From DQ towards DQG, one inequality at a time: Se₂⁺ at 4.2 Å, (7e, 6o)

The bond is stretched from 2.09 to 4.2 Å. H is the Coulomb Hamiltonian of 7 electrons in the 6 natural orbitals of a ²B₁u CASSCF/def2-SVP solution, with 30 inner orbitals (8 ag, 1 b₁g, 3 b₂g, 3 b₃g, 1 au, 8 b₁u, 3 b₂u, 3 b₃u) kept full. This finite model is defined by its integrals in double precision, and its lower bounds say nothing about the continuum.

Orbitals (D2h labels; main atomic weights):
1 (ag): σ; Se 4p 100%
2 (b₁u): σ*; Se 4p 100%
3 (b₂u), 4 (b₃u): π; Se 4p 100%
5 (b₂g), 6 (b₃g): π*; Se 4p 100%

The determinant Φ with occupations |212200⟩ and unpaired spins up lies at −4798.3802 hartree. E is H's lowest doublet eigenvalue, in millihartree (mEh) from there, and −E will be called the correlation energy. Starting from the DQ lower bound, how much does each short violated inequality of type G buy?

Energy bounds are rounded outwards (lower ones down, upper ones up). The gaps and percentages that follow come from the printed numbers.

⟨H⟩ is linear in the one- and two-electron density matrices (the moments), so its minimum under conditions that every state obeys is a lower bound, here certified in interval arithmetic. The minimizing moments are called the optimum. With annihilators a, occupations n = a†a and their total N, ⟨B†B⟩ ≥ 0 for any linear combination B of monomials aa (D), a†a† (Q) or a†a (G). With S_z = S = 1/2, the sum rules are ⟨X(N↑ − 4)⟩ = ⟨X(N↓ − 3)⟩ = ⟨XS₊⟩ = 0 for X = 1 or a†a.

Full CI (27 ²B₁u functions) gives a state Ψ with the leading weights |211111⟩ 0.202, |212200⟩ 0.166, |212020⟩ 0.152, |210202⟩ 0.152, |210022⟩ 0.139, |122110⟩ 0.050 and occupations 1.810, 1.190, 1.031, 1.031, 0.969, 0.969. With such a weight, Φ may lie well above the Hartree–Fock determinant, which would make relative gaps look smaller. Another doublet lies only about 11 mEh higher, so an optimum may resemble a mixture of states more than Ψ. Ψ proves E ≤ −358.5 and is numerically exact, so a lower bound's gap to that is its own slack. DQ gives E ≥ −1314.9, a gap of 267% of the correlation energy, and DQG gives E ≥ −406.4 (13%, in 0.08 s). Each step below finds a few monomials that expose a violation in the last optimum, imposes the condition on all their combinations (a small block of its matrix), and minimizes again. Progress is given as a share of the way from DQ to DQG. Moments are uncertified, and those of the DQ optimum include the occupations 1.502, 1.492, 1.005, 1.005, 0.998, 0.998.

Step 1. The optimum violates G on orbitals 3, 4 [π] and 5, 6 [π*]. Take B₁ = a†₃↑a₄↑ and B₂ = a†₆↓a₅↓.
rounded mean of | Ψ | DQ
B₁†B₁ = (1−n₃↑)n₄↑ = n₄↑ − n₃↑n₄↑ | 0.282 | 0.001
B₂†B₂ = n₅↓(1−n₆↓) = n₅↓ − n₅↓n₆↓ | 0.282 | 0.000
B₁†B₂ = a†₄↑a₃↑a†₆↓a₅↓ = a†₄↑a†₆↓a₅↓a₃↑ | −0.232 | −0.742
In the last column B₂ has a mean square of about zero, which by Cauchy–Schwarz leaves no room for such a cross term. For B = B₁ + B₂, ⟨B†B⟩ = 0.001 + 0.000 − 2×0.742 = −1.483, against 0.100 in Ψ. Then E ≥ −1314.2, up by 0.7, and 0.1% of the way.

Step 2. The optimum violates G on orbitals 5, 6 [π*]. Take B₁ = a†₆↑a₅↓ and B₂ = a†₅↑a₆↓.
rounded mean of | Ψ | after step 1
B₁†B₁ = n₅↓(1−n₆↑) = n₅↓ − n₅↓n₆↑ | 0.182 | −0.098
B₂†B₂ = (1−n₅↑)n₆↓ = n₆↓ − n₅↑n₆↓ | 0.182 | −0.099
B₁†B₂ = a†₅↓a₆↑a†₅↑a₆↓ = −a†₅↑a†₅↓a₆↓a₆↑ | 0.000 | 0.338
The last column's −0.099 for B₂ is already impossible, and the cross term makes it worse. For B = B₁ − B₂, ⟨B†B⟩ = −0.098 − 0.099 − 2×0.338 = −0.873, against 0.364 in Ψ. Then E ≥ −1314.2, with no visible gain.

Step 3. The optimum violates G on orbitals 3, 4 [π] and 5, 6 [π*]. Take B₁ = a†₅↑a₃↓ and B₂ = a†₄↑a₆↓.
rounded mean of | Ψ | after step 2
B₁†B₁ = n₃↓(1−n₅↑) = n₃↓ − n₃↓n₅↑ | 0.199 | 0.035
B₂†B₂ = (1−n₄↑)n₆↓ = n₆↓ − n₄↑n₆↓ | 0.171 | 0.023
B₁†B₂ = a†₃↓a₅↑a†₄↑a₆↓ = a†₃↓a†₄↑a₆↓a₅↑ | 0.117 | 0.270
In the last column the cross term's size exceeds the Cauchy–Schwarz limit √(0.035×0.023) = 0.028. For B = B₁ − B₂, ⟨B†B⟩ = 0.035 + 0.023 − 2×0.270 = −0.482, against 0.136 in Ψ. Then E ≥ −1314.2, with no visible gain.

Step 4. The optimum violates G on orbitals 3 [π] and 5 [π*]. Take B₁ = a†₅↑a₃↓ and B₂ = a†₃↑a₅↓.
rounded mean of | Ψ | after step 3
B₁†B₁ = n₃↓(1−n₅↑) = n₃↓ − n₃↓n₅↑ | 0.199 | 0.077
B₂†B₂ = (1−n₃↑)n₅↓ = n₅↓ − n₃↑n₅↓ | 0.171 | −0.019
B₁†B₂ = a†₃↓a₅↑a†₃↑a₅↓ = −a†₃↑a†₃↓a₅↓a₅↑ | 0.000 | −0.428
The last column's −0.019 for B₂ is already impossible, and the cross term makes it worse. For B = B₁ + B₂, ⟨B†B⟩ = 0.077 − 0.019 − 2×0.428 = −0.798, against 0.370 in Ψ. Then E ≥ −1314.2, with no visible gain.

Step 5. The optimum violates G on orbitals 1 [σ], 2 [σ*], 4 [π] and 5 [π*]. Take B₁ = a†₁↓a₂↓, B₂ = a†₄↑a₅↑ and B₃ = a†₅↓a₄↓.
rounded mean of | Ψ | after step 4
B₁†B₁ = (1−n₁↓)n₂↓ = n₂↓ − n₁↓n₂↓ | 0.063 | 0.492
B₂†B₂ = (1−n₄↑)n₅↑ = n₅↑ − n₄↑n₅↑ | 0.388 | 0.479
B₃†B₃ = n₄↓(1−n₅↓) = n₄↓ − n₄↓n₅↓ | 0.420 | 0.447
B₁†B₂ = a†₂↓a₁↓a†₄↑a₅↑ = a†₂↓a†₄↑a₅↑a₁↓ | −0.087 | −0.411
B₁†B₃ = a†₂↓a₁↓a†₅↓a₄↓ = a†₂↓a†₅↓a₄↓a₁↓ | 0.089 | −0.500
B₂†B₃ = a†₅↑a₄↑a†₅↓a₄↓ = a†₅↑a†₅↓a₄↓a₄↑ | −0.351 | −0.468
For B = B₁ + B₂ + B₃, the last column gives ⟨B†B⟩ = 0.492 + 0.479 + 0.447 − 2×0.411 − 2×0.500 − 2×0.468 = −1.340, against 0.173 in Ψ. Then E ≥ −1313.9, up by 0.3, and 0.1% of the way.

Step 6. The optimum violates G on orbitals 2 [σ*] and 5 [π*]. For B = a†₅↑a₂↓, B†B = n₂↓(1−n₅↑) = n₂↓ − n₂↓n₅↑ has the mean 0.064 in Ψ, but −0.316 in that optimum. Then E ≥ −1313.8, up by 0.1, and 0.1% of the way.

Step 7. The optimum violates G on orbitals 1 [σ], 2 [σ*], 3, 4 [π] and 5, 6 [π*]. Take B₁ = a†₆↓a₃↓, B₂ = a†₅↑a₄↑ and B₃ = a†₁↓a₂↓.
rounded mean of | Ψ | after step 6
B₁†B₁ = n₃↓(1−n₆↓) = n₃↓ − n₃↓n₆↓ | 0.420 | 0.505
B₂†B₂ = n₄↑(1−n₅↑) = n₄↑ − n₄↑n₅↑ | 0.414 | 0.503
B₃†B₃ = (1−n₁↓)n₂↓ = n₂↓ − n₁↓n₂↓ | 0.063 | 0.493
B₁†B₂ = a†₃↓a₆↓a†₅↑a₄↑ = −a†₃↓a†₅↑a₆↓a₄↑ | −0.117 | −0.276
B₁†B₃ = a†₃↓a₆↓a†₁↓a₂↓ = a†₁↓a†₃↓a₆↓a₂↓ | 0.089 | −0.493
B₂†B₃ = a†₄↑a₅↑a†₁↓a₂↓ = a†₁↓a†₄↑a₅↑a₂↓ | −0.098 | −0.493
For B = B₁ + B₂ + B₃, the last column gives ⟨B†B⟩ = 0.505 + 0.503 + 0.493 − 2×0.276 − 2×0.493 − 2×0.493 = −1.023, against 0.645 in Ψ. Then E ≥ −1313.3, up by 0.5, and 0.2% of the way.

Step 8. The optimum violates G on orbitals 5, 6 [π*]. Take B₁ = a†₅↑a₆↑ and B₂ = a†₅↓a₆↓.
rounded mean of | Ψ | after step 7
B₁†B₁ = (1−n₅↑)n₆↑ = n₆↑ − n₅↑n₆↑ | 0.285 | 0.003
B₂†B₂ = (1−n₅↓)n₆↓ = n₆↓ − n₅↓n₆↓ | 0.282 | 0.002
B₁†B₂ = a†₆↑a₅↑a†₅↓a₆↓ = −a†₅↓a†₆↑a₆↓a₅↑ | 0.067 | 0.472
In the last column the cross term's size exceeds the Cauchy–Schwarz limit √(0.003×0.002) = 0.002. For B = B₁ − B₂, ⟨B†B⟩ = 0.003 + 0.002 − 2×0.472 = −0.939, against 0.433 in Ψ. Then E ≥ −1313.2, up by 0.1, and 0.2% of the way.

Step 9. The optimum violates G on orbitals 3, 4 [π] and 5, 6 [π*]. Take B₁ = a†₅↑a₃↓, B₂ = a†₄↑a₆↓ and B₃ = a†₃↑a₅↓.
rounded mean of | Ψ | after step 8
B₁†B₁ = n₃↓(1−n₅↑) = n₃↓ − n₃↓n₅↑ | 0.199 | 0.393
B₂†B₂ = (1−n₄↑)n₆↓ = n₆↓ − n₄↑n₆↓ | 0.171 | 0.387
B₃†B₃ = (1−n₃↑)n₅↓ = n₅↓ − n₃↑n₅↓ | 0.171 | 0.138
B₁†B₂ = a†₃↓a₅↑a†₄↑a₆↓ = a†₃↓a†₄↑a₆↓a₅↑ | 0.117 | 0.390
B₁†B₃ = a†₃↓a₅↑a†₃↑a₅↓ = −a†₃↑a†₃↓a₅↓a₅↑ | 0.000 | −0.206
B₂†B₃ = a†₆↓a₄↑a†₃↑a₅↓ = −a†₃↑a†₆↓a₅↓a₄↑ | 0.000 | 0.204
For B = B₁ − B₂ + B₃, the last column gives ⟨B†B⟩ = 0.393 + 0.387 + 0.138 − 2×0.390 − 2×0.206 − 2×0.204 = −0.682, against 0.307 in Ψ. Then E ≥ −1313.0, up by 0.2, and 0.2% of the way.

Step 10. The optimum violates G on orbitals 3, 4 [π] and 5, 6 [π*]. Take B₁ = a†₅↓a₄↓, B₂ = a†₆↑a₃↑ and B₃ = a†₄↑a₅↑.
rounded mean of | Ψ | after step 9
B₁†B₁ = n₄↓(1−n₅↓) = n₄↓ − n₄↓n₅↓ | 0.420 | 0.502
B₂†B₂ = n₃↑(1−n₆↑) = n₃↑ − n₃↑n₆↑ | 0.414 | 0.497
B₃†B₃ = (1−n₄↑)n₅↑ = n₅↑ − n₄↑n₅↑ | 0.388 | 0.494
B₁†B₂ = a†₄↓a₅↓a†₆↑a₃↑ = −a†₄↓a†₆↑a₅↓a₃↑ | −0.117 | −0.398
B₁†B₃ = a†₄↓a₅↓a†₄↑a₅↑ = a†₄↑a†₄↓a₅↓a₅↑ | −0.351 | −0.325
B₂†B₃ = a†₃↑a₆↑a†₄↑a₅↑ = −a†₃↑a†₄↑a₆↑a₅↑ | 0.117 | −0.318
For B = B₁ + B₂ + B₃, the last column gives ⟨B†B⟩ = 0.502 + 0.497 + 0.494 − 2×0.398 − 2×0.325 − 2×0.318 = −0.589, against 0.520 in Ψ. Then E ≥ −1313.0, with no visible gain.

Some later steps, taken in the same way:
step | type | the block's lowest eigenvalue | E ≥ | of the way | gap over −E
15 | G | −0.22 | −1308.1 | 0.7% | 265%
20 | G | −0.063 | −1305.1 | 1.1% | 264%
30 | G | −0.098 | −1302.8 | 1.3% | 263%
40 | G | −0.043 | −1294.7 | 2.2% | 261%

At step 10, withdrawing the block of step 1, 2, 3, 4, 5, 6, 7, 8, 9 or 10 would cost under 0.1, under 0.1, under 0.1, under 0.1, 1.0, under 0.1, 0.6, 0.2, 0.1 or under 0.1 mEh. After step 40, the whole matrix still has an eigenvalue of −1.3 in G.